Magnetization steps of spins 1 on a sawtooth chain of 4 triangles

All 9 sites have spin s = 1. H = Σ J Sᵢ·Sⱼ over 12 bonds:
J = 3 on 1–2, 3–4, 4–5, 5–6, 6–7, 8–9
J = 1 on 1–3, 2–3, 3–5, 5–7, 7–8, 7–9
Bound the lowest energy E(S) of each total spin. With M the total Sᶻ, which M are provably the ground state's in H − hM?

Bounds on E(S) are rounded outwards (lower ones down, upper ones up), and the largest ε is rounded up. Gaps, steps and percentages come from the printed numbers.

The polarized state has E(9) = 6×3 + 6×1 = 24. A magnon Σ uᵢS⁻ᵢ lowers this by ε if εuᵢ = Σⱼ J sⱼ(uᵢ − uⱼ). Here Σⱼ J sⱼ is 4 on {1,2,8,9}, 6 on {3,4,6,7} and 8 on {5}, which leads to ε(ε − 7)²(ε³ − 13ε² + 37ε − 15)(ε³ − 21ε² + 121ε − 135) = 0. The largest ε is the top root of ε³ − 21ε² + 121ε − 135, just under 11.4964. With each spin split into 2s spins 1/2, magnons are bosons whose hard cores and SᶻSᶻ repulsion (J > 0) only raise the energy, so E(9 − k) ≥ 24 − 11.4964k, and ε is the saturation field.

For S = 1, split H − 2M into solvable pieces, whose minima add up to a lower bound. S(A) sums the spins on the sites A, and a ⊗ b → c gives the sizes of two spins and of their sum. M′ is a piece's own M:
  2 S₁·S₂ − 2M′ is least at 1 ⊗ 1 → 0: 2×(−2) − 2×0 = −4; likewise S₈·S₉
  S₃·S₄ − M′ is least at 1 ⊗ 1 → 0: −2 − 1×0 = −2; likewise S₆·S₇
  S₄·S(3,5) is least at 1 ⊗ 2 → 1: −3; likewise S₆·S(5,7)
  S₅·S(4,6) is least at 1 ⊗ 2 → 1: −3
  0.5 S(1,2,3)² is least at spin 0: 0.5×0 = 0; likewise S(7,8,9)²
  0.5 S(3,4,5)² − M′ is least at spin 0: 0.5×0 − 1×0 = 0; likewise S(5,6,7)²
Bonds in several pieces get their full J: 2 + 1 = 3 on 1–2; 3×1 = 3 on 3–4, 4–5 (and bonds equivalent by symmetry). The pieces' fields total 2 on 1, 2, 8, 9; 2×1 = 2 on 3…7. Subtract the squares' s(s+1) terms, 12. The sum is −2×4 − 2×2 − 2×3 − 3 − 12 = −33, so at M = S, E(S) ≥ −33 + 2S.

A moment bound minimizes ⟨H⟩ requiring only ⟨O†O⟩ ≥ 0 for spin polynomials O of a given degree (at degree 3, scalars and vectors on connected sites), and that S² acts as S(S+1) in the moments used. From degree 2 it also uses two facts about a sector's lowest state: ⟨[H, Sᵢ·Sⱼ×Sₖ]⟩ = 0, and ⟨[O, [H, O]]⟩ ≥ 0 for O = Σ c Sᵢ·Sⱼ. At S = 1 the sizes are 13 (<0.1 s), 181 (0.1 s) and 521 (0.4 s) moments. Certified bounds on E(S), with the pieces retuned for each S:
S | multiplets | magnons ≥ | pieces ≥ | degree 1 ≥ | degree 2 ≥ | degree 3 ≥ | trial ≤
8 | 8 | 12.503 | 11.500 | 0.762 | 12.328 | 12.503 | 12.504
7 | 36 | 1.007 | 1.500 | −6.750 | 3.268 | 3.714 | 3.730
6 | 111 | −10.490 | −7.000 | −13.311 | −4.377 | −3.635 | −3.151
5 | 258 | −21.986 | −14.000 | −18.928 | −11.044 | −10.350 | −10.036
4 | 468 | −33.482 | −20.000 | −23.604 | −16.740 | −16.271 | −16.216
3 | 672 | −44.979 | −25.000 | −27.341 | −21.461 | −20.823 | −20.749
2 | 750 | −56.475 | −28.000 | −30.142 | −25.197 | −24.389 | −24.255
1 | 603 | −67.972 | −31.000 | −32.008 | −27.792 | −27.727 | −27.725
0 | 232 | −79.468 | −32.000 | −32.501 | −27.519 | −27.187 | −27.186

Relative to the spectrum's width, about 24 + 27.725 = 51.725, the worst gaps to the trial energies are 101% for magnons (at S = 0), 9.3% for pieces (at S = 0), 23% for degree 1 (at S = 8), 2.4% for degree 2 (at S = 6) and 0.94% for degree 3 (at S = 6).

M = S is lowest wherever its trial energy − hS is below the lower bound − hS′ of every other spin S′. That proves these steps below saturation:
  M = 1 between h = 0 and −24.389 + 27.725 = 3.336
  M = 3 between h = −20.749 + 24.389 = 3.64 and −16.271 + 20.749 = 4.478
  M = 4 between h = −16.216 + 20.823 = 4.607 and −10.35 + 16.216 = 5.866
  M = 5 between h = −10.036 + 16.271 = 6.235 and −3.635 + 10.036 = 6.401
  M = 7 between h = 3.73 + 3.635 = 7.365 and 12.503 − 3.73 = 8.773
  M = 8 between h = 12.504 − 3.714 = 8.79 and 24 − 12.504 = 11.496
The widest of these, at 1/9 of the full M, spans 29% of the saturation field. With the upper and lower bounds swapped, the same test shows that S = 0 is never lowest at any h ≥ 0. The table leaves M = 2 and 6 undecided.